A Landau-level droplet of eight bosons at L = 27 with V₀, V₂ and V₄ repulsion: bounds from smaller clusters

Eight bosons in the plane are restricted to one Landau level, with orbitals of angular momentum 0, 1, 2, … and total angular momentum L = 27, which leaves 1,527 states. A pair of relative angular momentum m (even) has the energy V_m = 1 at m = 0, 0.5 at m = 2, 0.25 at m = 4 and 0 beyond. Bound the least interaction energy E.

Bounds are rounded outwards (lower ones down, upper ones up), the certificate's constant down, and the first term of each S(x) up. Gaps come from the printed numbers.

The energy is Σ V_m n_m, where n_m ≥ 0 is the mean number of pairs with that m, so conditions on the n_m bound it from below. The m of the 28 pairs sum to 8/2 times the part of L that isn't in the centre of mass, so Σ m n_m ≤ 8·27/2 = 108, a mean m ≤ 27/7. The optimum, on the convex hull of V_m, is n₂ = 15 and n₆ = 13, with V₂ = 0.5 and V₆ = 0, so E ≥ 15·0.5 + 13·0 → 7.50.

The guiding-centre structure factor at wave number √x is a mean square. Averaged over directions, that says S(x) = 4 exp(x/2) + Σ n_m L_m(x) ≥ 0, with Laguerre's L_m. With the first term rounded up, that optimum has S(0.8) ≈ 5.97 + 15·(−0.280) + 13·(−0.467) ≈ −4.3. Imposing it at 19 points up to x = 5 gives 8.40, at n₀ ≈ 3.62, n₂ ≈ 9.57 and n₆ ≈ 14.81 (rounded afterwards). The rounded certificate is V_m ≥ 0.7884 − 0.115 m + 0.211 L_m(0.8) for m = 0, 2, …, 26, so E ≥ 28·0.7884 − 0.115·108 − 0.211·5.97 ≥ 8.39. The unrounded certificate, which isn't printed, proves the stronger 8.40.

Clusters give another bound. Let e_k(M) be the least energy of k particles with angular momentum M. Any k of the eight have the same energy per pair as the whole, and a mean internal M ≤ 27(k − 1)/7, so the lower convex hull of e_k over all M ≤ 27 bounds that energy. Only M near the mean are listed, but the hull also takes in the others, bounded by diagonalization or by the hull for k − 1.
k = 3, mean M ≤ 54/7: for M = 3 to 12, e₃ ≥ 1.875, 1.7812, 1.5468, 1.125, 1.1249, 0.8437, 0.5856, 0.5856, 0.5833, 0.2267. The hull rests on M = 6 and 9, so E ≥ (28/3)·[(3/7)·1.125 + (4/7)·0.5856] ≥ 7.62.
k = 4, mean M ≤ 81/7: for M = 7 to 16, e₄ ≥ 3.0937, 2.683, 2.4776, 2.3307, 2.0061, 1.669, 1.669, 1.4866, 1.2941, 1.0911. The hull rests on M = 8 and 12, so E ≥ (28/6)·[(3/28)·2.683 + (25/28)·1.669] ≥ 8.29.
k = 5, mean M ≤ 108/7: for M = 11 to 20, e₅ ≥ 4.608, 4.1431, 3.9906, 3.6121, 3.2369, 3.2259, 3.0476, 2.6609, 2.6041, 2.301. The hull rests on M = 15 and 18, so E ≥ (28/10)·[(6/7)·3.2369 + (1/7)·2.6609] ≥ 8.83.
k = 6, mean M ≤ 135/7: for M = 15 to 24, e₆ ≥ 6.3152, 6.1342, 5.7239, 5.2382, 5.2382, 4.8687, 4.6007, 4.3414, 4.2902, 3.9023. The hull rests on M = 18 and 22, so E ≥ (28/15)·[(19/28)·5.2382 + (9/28)·4.3414] ≥ 9.23.
k = 7, mean M ≤ 162/7: for M = 19 to 27, e₇ ≥ 8.7783, 8.2436, 7.6981, 7.6571, 7.416, 6.8832, 6.7263, 6.3913, 6.2611. The hull rests on M = 21 and 24, so E ≥ (28/21)·[(2/7)·7.6981 + (5/7)·6.8832] ≥ 9.48.

From above, the best single configuration, in the orbitals 3⁷ 6¹ (exponents are occupations), has n₀, n₂, …, n₁₄ ≈ 8.86, 3.94, 4.59, 8.31, 2.30, 0, 0, 0 and, from all its unrounded n_m, E ≤ 11.98. Diagonalization gives 5.84, 5.47, 4.61, 9.50, 2.18, 0.34, 0.06, 0.003 and E ≤ 9.73.
bound | largest matrix | E ≥ | gap/9.73 | time
pairs | 1 | 7.50 | 23% | –
pairs and S(x) | 1 | 8.40 | 14% | 6 ms
k = 3 | 19 | 7.62 | 22% | 10 ms
k = 4 | 64 | 8.29 | 15% | 10 ms
k = 5 | 480 | 8.83 | 9.2% | 0.1 s
k = 6 | 811 | 9.23 | 5.1% | 0.5 s
k = 7 | 1175 | 9.48 | 2.6% | 1 s

For L = 24 to 29, the best of these methods, rerun at each L, put E in [10.50, 10.61], [10.10, 10.61], [9.79, 10.16], [9.48, 9.73], [9.17, 9.42], [8.89, 9.24]. So it falls strictly on reaching L = 27 and 28, where the lowest state can't be a centre-of-mass excitation.